Be₂⁷⁺ at a bond length of 2, lowest δu state: a short moment bootstrap, with its complete proof

An electron moves around two fixed nuclei on the z axis: A, of charge 4, at z = −1, and B, of charge 4, at z = 1. Its distances are a from A and b from B. E is the lowest level with angular momentum 2 about the z axis that is odd in z. In atomic units, without the constant Coulomb energy between A and B,
  H = −∇²/2 + V, with V = −4/a − 4/b.
A large variational calculation gives a computed E, which guides the searches but is not used in the proofs. The task is to bound E from both sides without a basis set, by a proof that can be checked by hand.

Use the prolate spheroidal coordinates λ = (a + b)/2 and μ = (a − b)/2, and let p = λ² − μ², so that λ ≥ 1, −1 ≤ μ ≤ 1 and V = −8λ/p. The lowest state is unique and has no nodes beyond those that its symmetry forces, so it is χ times a function of λ and μ that is even in μ, where χ = (x + iy)²z. As ∇²χ = 0, ∇²(χf) = χΔf, where Δf = ∇²f + 2∇χ·∇f/χ. Then
  |∇λ|² = (λ² − 1)/p, |∇μ|² = (1 − μ²)/p, ∇λ·∇μ = 0, Δλ = 8λ/p − 2/(λp), Δμ = 2/(μp) − 8μ/p.

Let ψ be the lowest state, ⟨X⟩ the mean of X with weight |ψ|², and g = ∇ ln(ψ/χ). For any function f, ⟨f(H − E)⟩ = 0, which after integrating by parts reads
  ⟨f|g|²/2 + f(V − E) − Δf/4⟩ = 0.
For any vector field Y, integrating by parts gives
  ⟨Y·g + div Y/2⟩ = 0,
where div includes the weight |χ|², so that div(h∇v) = ∇h·∇v + hΔv. Here Y and ∇f must stay bounded near the charges, have no jumps, and grow at most like a power, so that no boundary term is left. The bootstrap keeps a few of these identities, forgets that they come from a wave function, and allows any probability distribution of the configuration and of g that satisfies them. The bound is the lowest energy of any allowed distribution. An identity that this distribution already satisfies can't improve it alone. One that it violates may not either, if other distributions tie with it. To prove a bound, add the identities with multipliers, so that f and Y become sums. Completing the square in g gives
  ⟨f(V − E) − Δf/4 + div Y/2 − |Y|²/(2f)⟩ ≤ 0, provided that f ≥ 0.
So if the function in these brackets is nowhere negative with E₀ in place of E, then (E − E₀)⟨f⟩ ≥ 0, and E ≥ E₀. “Proved” means that this was verified rigorously for all configurations by Bernstein subdivision. Proved bounds are rounded outwards, the window comes from the printed bounds, and its percentage is rounded up. Limits are for ε → 0⁺, and a vanishing probability can still add to a mean that is large there. The distributions are rounded, so they meet even the kept identities only to within about 3% of their terms.

Each round scans a list of 15 simple identities for single additions, taking each f with its matching Y. It also looks for groups, by adding all the identities up to some degree and, if they gain, dropping the least useful in turn. It sets aside additions that gain too little, are numerically doubtful, or would make more than 7 identities in all. Of the rest it keeps the one with the largest estimate of ln(old gap/new gap)/(n + 1), even if another has a better bound. Here n is the number of identities added, and the gap is to the computed E. Any other additions shown are picked afterwards, and only if their bounds are worse and don't nearly tie. The tests on the distributions also come afterwards, and play no part in the choice.

Start with (1) and (2):
  (1) f = 1: ⟨|g|²⟩/2 − 8⟨λ/p⟩ − E = 0.
  (2) Y = ∇λ: ⟨∇λ·g⟩ + 4⟨λ/p⟩ − ⟨1/(λp)⟩ = 0.
With f = 1 and Y = 2.67∇λ, E ≥ −3.57 is proved.
The allowed distribution with the lowest energy is about this one (computed), which no wave function has:
  probability 1 at λ = 1/ε + 1, μ = 0 (far away, in the midplane), with g = −2.67∇λ
  probability 1.8ε at λ = 1 + ε, μ = 1 (at B), with g = −2.67∇λ

Round 1. Some of the candidate identities, tested on this distribution with E = −3.57:
  (3) f = λ: ⟨λ|g|²⟩/2 + ⟨1/(λp)⟩/2 − 2⟨λ/p⟩ − 8⟨λ²/p⟩ − E⟨λ⟩ = 0.
    Here the left side tends to +∞.
  (4) Y = μ∇μ: ⟨μ∇μ·g⟩ + 3⟨1/p⟩/2 − 9⟨μ²/p⟩/2 = 0.
    Here the left side is 0 + 1.35 − 4.05 ≈ −2.70.
  (5) Y = λμ∇μ: ⟨λμ∇μ·g⟩ + 3⟨λ/p⟩/2 − 9⟨λμ²/p⟩/2 = 0.
    Here the left side is 0 + 1.35 − 4.05 ≈ −2.70.
Adding identities to those kept so far would give (computed):
  (5): E ≥ −2.35
  (3) and (4): E ≥ −1.98
Keep (3) and (4). Leaving one of them out would give, for example (computed):
  (3) alone: E ≥ −2.36
  (4) alone: E ≥ −2.33
With none left out, the optimum is near f = 1 + 0.0795λ and Y = 2.47∇λ − 0.528μ∇μ.
One more round was tried, but did not end in a better proved bound. The best bound proved along the way, by Bernstein subdivision, is E ≥ −1.981, with f = 1 + 0.08λ and Y = 2.472∇λ − 0.53μ∇μ.

No short proof is found for E₀ = −1.985, so settle for E₀ = −2. Try larger and larger scales for the multipliers, rounding them to whole numbers one at a time and optimizing the rest again. The shortest proof found has f = 21 + 2λ and Y = 53∇λ − 11μ∇μ. Then
  Δf = 4(4λ − 1/λ)/p
  div Y = −(106/λ + 33 − 424λ − 99μ²)/p
  |Y|² = 2809(λ² − 1)/p + 121μ²(1 − μ²)/p
  U = f(V − E₀) − Δf/4 + div Y/2 = −0.5(104/λ + 33 − 80λ − 84p + 32λ² − 8λp − 99μ²)/p
No term of f is negative, so it remains to show that 2fU ≥ |Y|². Multiply by D = λ(λ² − μ²), which is positive:
  2DU = −104 − 33λ + 80λ² + 52λ³ + 15λμ² + 8λ⁴ − 8λ²μ²
  D|Y|² = −2809λ + 2809λ³ + 121λμ² − 121λμ⁴
  N = D(2fU − |Y|²) = −2184 + 1908λ + 1614λ² − 1557λ³ + 194λμ² + 272λ⁴ − 138λ²μ² + 16λ⁵ − 16λ³μ² + 121λμ⁴
N/(Df²) is lowest near λ = 2.5, μ = 0.99, so try simple squares, including some that are small there, along with factors that can't be negative in any configuration, and choose among them by linear programming:
  N = 71(5 − 2λ)²(λ² − 1) + 12(6 − λ²)²(λ − 1) + λ(5 + 28μ²)(5 − 2λ)²/4 + 3λ(7μ² − λ²)² + λ(1 − μ²)(7 + 2λ² + 26μ²) + 23 + 71λ/4 + 4λ² + 2λ²μ² + λ⁵
In the final forms, every term is a product of squares and of factors that are nonnegative in the allowed ranges, so N ≥ 0 everywhere, and E ≥ −2.

For an upper bound, try ψ = χP exp(−S), with S = αλ and P a polynomial. With the parameters optimized (computed), a constant polynomial gives −1.9274.
For one more term in it, seven candidates are tried. The best, and a few of those that do clearly worse, would give:
  λ²μ²: −1.9300
  μ⁴: −1.9304
  μ²: −1.9310
Keep μ².

Take S = 2λ and P = 4 + μ². By the variational principle E ≤ ⟨WP² + |∇P|²/2⟩/⟨P²⟩, where ⟨X⟩ is now the mean of X with weight |χ|² exp(−2S). Here
  W = V + ΔS/2 − |∇S|²/2 = −2(1/λ − 1 + λ²)/p
  P² = 16 + 8μ² + μ⁴
  |∇P|²/2 = 2(μ² − μ⁴)/p
The volume element times |χ|² is proportional to λ²μ²(1 − μ²)²(λ² − 1)²(λ² − μ²), with μ from 0 to 1 and λ from 1 to ∞. Every integrand is then a polynomial times exp(−kλ), and the integrals Aₙ of λⁿ exp(−kλ) obey Aₙ = A₀ + nAₙ₋₁/k. This gives ⟨1/(λp)⟩ ≈ 0.1033, ⟨1/p⟩ ≈ 0.2094, ⟨μ²/(λp)⟩ ≈ 0.03442, ⟨λ²/p⟩ ≈ 1.070, ⟨μ²/p⟩ ≈ 0.06979, ⟨μ⁴/(λp)⟩ ≈ 0.01564, ⟨μ²⟩ ≈ 0.3249, ⟨λ²μ²/p⟩ ≈ 0.3566, ⟨μ⁴⟩ ≈ 0.1450 and ⟨λ²μ⁴/p⟩ ≈ 0.1621.
With the exact means, ⟨P²⟩ ≈ 18.7440 and ⟨WP² + |∇P|²/2⟩ ≈ −36.1932, which proves E ≤ −1.9309.

Together, −2 ≤ E ≤ −1.9309, a window of 0.0691. The continuum for this symmetry starts at 0, so the state is bound, and the window is at most 3.6% of its binding energy.